Boundary terms in a cluster bound for the spinless t–V model on the two-leg ladder at n = 1/2

Spinless fermions move on an infinite one-dimensional lattice with sites A and B in each cell. Each cell's bonds, with the far end's cell offset in brackets, are of two types:
  α (legs): A–A(1), B–B(1), with t = 1
  β (rungs): A–B, with t = 2
Each site has three bonds.

  H = Σ_bonds [−t T_ij + V q_i q_j],

with T_ij = c†_i c_j + h.c. and q_i = n_i − ½. Here V = 2. There are n = 1/2 fermions per site, or 1 per cell, and e is the ground-state energy per site.

Take the cluster A0 B0 A1 B1 A2 B2 A3 B3 A4, with sites numbered 1 to 9 in that order. Sites are named by position, so B1 is site B of cell 1. Which equalities between the means of equivalent operators raise its lower bound on e most, starting from equal weights?

Bounds are rounded outwards (lower ones down, upper ones up). Gaps and percentages come from the printed numbers.

Averaging a ground state over the lattice's symmetries keeps its energy and gives equivalent terms equal means. All sites are equivalent. So if a cluster operator h has the same total coefficient, for each type of term, as one cell of H, then 2e = ⟨h⟩, which is at least the lowest level λ of h over all sectors of particle number. Particle–hole symmetry makes a chemical potential unnecessary. A cluster's means refer to the lowest state of h, or to a mixture if there are several. The cluster has the bonds α 13 24 35 46 57 68 79, β 12 34 56 78. Equal weights give
  h = −(2/7)(T_13 + T_24 + T_35 + T_46 + T_57 + T_68 + T_79) − 0.5(T_12 + T_34 + T_56 + T_78) + (4/7)(q_1 q_3 + q_2 q_4 + q_3 q_5 + q_4 q_6 + q_5 q_7 + q_6 q_8 + q_7 q_9) + 0.5(q_1 q_2 + q_3 q_4 + q_5 q_6 + q_7 q_8),
and e ≥ −1.38948. The largest sector has 126 states. Some of the means that should agree are (uncertified)
  T_13 0.073, T_24 0.084, T_35 0.170, T_46 0.122, T_57 0.120, T_68 0.285, T_79 0.598;
  q_1 q_3 −0.084, q_2 q_4 −0.086, q_3 q_5 −0.109, q_4 q_6 −0.100, q_5 q_7 −0.089, q_6 q_8 −0.121, q_7 q_9 −0.169;
  T_12 0.905, T_34 0.774, T_56 0.699, T_78 0.640;
  q_1 q_2 −0.240, q_3 q_4 −0.224, q_5 q_6 −0.207, q_7 q_8 −0.174.

Upper bounds come from trial states. Uncorrelated sites, filled at random, have energy 0. A Hartree–Fock state in a doubled cell (densities that differ by up to 0.63 on equivalent sites) gives e ≤ −1.29741. Matrix-product states of bond dimension 16 and 40 give e ≤ −1.32332 and −1.32333. A gap is the distance from a lower bound to −1.32333, relative to the energy 1.32333 gained over the uncorrelated sites.

If operators F and G are equivalent in the lattice, a multiple of F − G may be added to h, and the best one forces ⟨F⟩ = ⟨G⟩. For the five types of operator whose means disagree most, among simple ones on up to three orbitals, imposing just the most violated relation gives
  T_79 − T_13, with mean 0.525: e ≥ −1.36630;
  T_12 − T_78, with mean 0.265: e ≥ −1.37649;
  T_16 − T_69, with mean 0.200: e ≥ −1.38532;
  q_3 T_14 − q_7 T_89, with mean 0.147: e ≥ −1.36569;
  q_1 q_3 − q_7 q_9, with mean 0.085: e ≥ −1.37778.
Each step below makes such trials and keeps the best, reoptimizing all coefficients. An arrow is a translation, and ~ another symmetry.
step | F | G | their sites | ⟨F⟩, ⟨G⟩ before | both after | lower bound | its rise as a share of the starting gap
1 | q_3 T_14 | q_7 T_89 | A1 A0 B1 ~ A3 B3 A4 | 0.006, −0.141 | −0.076 | −1.36569 | 36%
2 | q_4 T_23 | q_1 T_23 | B1 B0 A1 ~ A0 B0 A1 | 0.074, −0.088 | −0.012 | −1.34558 | 30%
3 | q_1 q_3 | q_7 q_9 | A0 A1 → A3 A4 | −0.093, −0.167 | −0.105 | −1.34023 | 8.1%
4 | q_5 q_9 | q_4 q_8 | A2 A4 ~ B1 B3 | 0.104, 0.066 | 0.074 | −1.33885 | 2.1%
5 | T_12 | T_56 | A0 B0 → A2 B2 | 0.868, 0.805 | 0.816 | −1.33802 | 1.3%
6 | q_5 T_14 | q_9 T_58 | A2 A0 B1 → A4 A2 B3 | −0.031, −0.056 | −0.042 | −1.33733 | 1.0%
7 | T_79 | T_57 | A3 A4 → A2 A3 | 0.128, 0.055 | 0.092 | −1.33665 | 1.0%
8 | T_13 | T_68 | A0 A1 ~ B2 B3 | 0.096, 0.062 | 0.084 | −1.33628 | 0.6%
9 | q_9 T_23 | q_2 T_89 | A4 B0 A1 ~ B0 B3 A4 | 0.054, 0.034 | 0.044 | −1.33603 | 0.4%
10 | q_4 q_6 | q_2 q_4 | B1 B2 → B0 B1 | −0.092, −0.106 | −0.100 | −1.33464 | 2.1%
11 | q_1 T_67 | q_3 T_89 | A0 B2 A3 → A1 B3 A4 | 0.048, 0.032 | 0.040 | −1.33426 | 0.6%
12 | q_4 q_5 | q_6 q_7 | B1 A2 → B2 A3 | 0.094, 0.082 | 0.090 | −1.33321 | 1.6%

Steps 1, 2, 4, 6, 9, 11 and 12 bring in operators that h did not contain. Rounded to three decimals, the final certificate adds to h
  0.385(q_3 T_14 − q_7 T_89) − 0.028(q_4 T_23 − q_1 T_23) + 0.183(q_1 q_3 − q_7 q_9) + 0.001(q_5 q_9 − q_4 q_8) + 0.345(T_12 − T_56) + 0.183(q_5 T_14 − q_9 T_58) + 0.142(T_79 − T_57) + 0.162(T_13 − T_68) + 0.053(q_9 T_23 − q_2 T_89) + 0.676(q_4 q_6 − q_2 q_4) + 0.116(q_1 T_67 − q_3 T_89) + 0.342(q_4 q_5 − q_6 q_7).
With 0, 1, 2, … fermions the lowest levels are about 1.50, −0.64, −1.81, −2.47, −2.666, −2.666, −2.47, −1.81, −0.64, 1.50. The proved minimum gives e ≥ −2.66641/2 ≥ −1.33321.

Optimizing the weights of H's terms imposes 18 relations and gives −1.33368. Whole families add to that:
family | more relations | lower bound | share of that gap closed
+ q_i q_j | 18 | −1.33260 | 10%
+ T_ij | 6 | −1.33358 | 1.0%
+ the families on up to two orbitals together | 24 | −1.33233 | 13%
+ the families on up to three orbitals together | 112 | −1.32925 | 43%
The single families' largest mismatches at the optimized weights are q_4 q_9 0.076 against q_1 q_8 0.068; T_28 0.049 against T_17 0.008.
The last row includes 88 relations from families that were not tried alone. The last row took 27 s from a warm start, and the twelve chosen relations reach 93% of its gain over their starting point.

The gap 0.00592 of the best bound splits among the terms of H by the difference of their uncertified means:
term | coefficient per site | mean in the bound | in the best trial state | part of the gap
T_ij on α bonds | −1 | 0.0520 | 0.0393 | 0.0127
q_i q_j on α bonds | 2 | −0.0903 | −0.0810 | 0.0186
T_ij on β bonds | −1 | 0.8551 | 0.8783 | −0.0232
q_i q_j on β bonds | 1 | −0.2416 | −0.2438 | −0.0022

Result: −1.32925 ≤ e ≤ −1.32333, a gap of 0.45%. The lower bound comes from adding the families on up to three orbitals together, by a separate certificate that is not shown. The best mean-field energy found, −1.29741, is too high by 0.02592 to 0.03184.